A particle in a convex heptagon

The vertices are A(0, 0), B(3, 0), C(4, 1), D(4, 2), E(3, 4), F(1, 4) and G(0, 2). Bound the lowest eigenvalue λ of the continuum −∇² with hard walls.

Bounds are rounded outwards (lower ones down, upper ones up), and mean energies are rounded up. Gaps and errors come from the printed bounds.

Each side has a linear function d that vanishes on it, and a point's distance from it is d/|∇d|.

side | function | length | value at (2, 2) | length/distance
AB | d₁ = y | 3 | 2 | 3/2
BC | d₂ = y + 3 − x | √2 | 3 | 2/3
CD | d₃ = 4 − x | 1 | 2 | 1/2
DE | d₄ = 10 − 2x − y | √5 | 4 | 5/4
EF | d₅ = 4 − y | 2 | 2 | 1
FG | d₆ = 2x + 2 − y | √5 | 4 | 5/4
GA | d₇ = x | 2 | 2 | 1

The area is S = 13.5, the perimeter P = 13.886, and the last column adds up to Q = 7.1667. As 2d₁ + d₄ + d₆ = 12, the inradius is R ≤ 12/(2 + √5 + √5) ≤ 1.855. With j = 2.4048255… the first zero of J₀, the classical inequalities for convex regions give:

name | inequality | bound
Hersch | λ ≥ (π/2R)² | 0.7170
Makai | λ ≥ (πP/4S)² | 0.6526
Faber–Krahn | λ ≥ πj²/S | 1.345
Pólya–Szegő | λ ≤ j²Q/2S | 1.536
Pólya | λ ≤ (πP/2S)² | 2.611

Next, |∇ψ|² = (∂yψ)² + (∂xψ)². The longest chords in these directions are 4×(0, 1) (between F and (1, 0)) and 4×(1, 0) (between G and D). On a chord t×v, the squared derivative along v costs at least π²/t², so λ ≥ π²(1/16 + 1/16) ≥ 1.233.

Barta's bound is the infimum of −∇²φ/φ for a positive φ. With φ = d₁^0.8 d₂^0.3 d₃^0.7 d₄^0.3 d₅^0.9 d₆^0.3 d₇^0.7 that ratio is

0.16/d₁² + 0.42/d₂² + 0.21/d₃² + 1.05/d₄² + 0.09/d₅² + 1.05/d₆² + 0.21/d₇² − 0.48/(d₁d₂) + 0.48/(d₁d₄) + 1.44/(d₁d₅) + 0.48/(d₁d₆) − 0.42/(d₂d₃) − 0.18/(d₂d₄) + 0.54/(d₂d₅) + 0.54/(d₂d₆) + 0.42/(d₂d₇) − 0.84/(d₃d₄) + 0.84/(d₃d₆) + 0.98/(d₃d₇) − 0.54/(d₄d₅) + 0.54/(d₄d₆) + 0.84/(d₄d₇) − 0.54/(d₅d₆) − 0.84/(d₆d₇).

Exact Bernstein coefficients on 12 triangles show it to be at least 1. At (2.2, 2.1), where d = (2.1, 2.9, 1.8, 3.5, 1.9, 4.3, 2.2), it is 1.003. This bound is below Faber–Krahn's.

Crouzeix–Raviart elements prove λ₂ ≥ 3.37, so Temple's bound is mean − variance/(3.37 − mean). The trial states are d₁d₂d₃d₄d₅d₆d₇ times a polynomial. The mean energy and variance below belong to the polynomial that is best for Temple, and Rayleigh's upper bound has its own.

degree | terms | mean | variance | Temple | Rayleigh | gap/Rayleigh | time
0 | 1 | 1.587 | 1.38 | 0.813 | 1.587 | 49% | 10 ms
1 | 3 | 1.535 | 1.26 | 0.848 | 1.532 | 45% | 10 ms
2 | 6 | 1.480 | 1.074 | 0.911 | 1.449 | 37% | 20 ms
4 | 15 | 1.495 | 0.831 | 1.051 | 1.423 | 26% | 20 ms
6 | 28 | 1.551 | 0.7533 | 1.136 | 1.416 | 20% | 40 ms
8 | 45 | 1.582 | 0.706 | 1.187 | 1.4124 | 16% | 70 ms

Lehmann–Goerisch with 911 quintic finite-element functions gives 1.410184 ≤ λ ≤ 1.410186. Measured from the latter, Temple's error at degree 8 is about 100 times Rayleigh's. At G, with 153.4°, ψ grows as r^1.17, but these polynomials as r².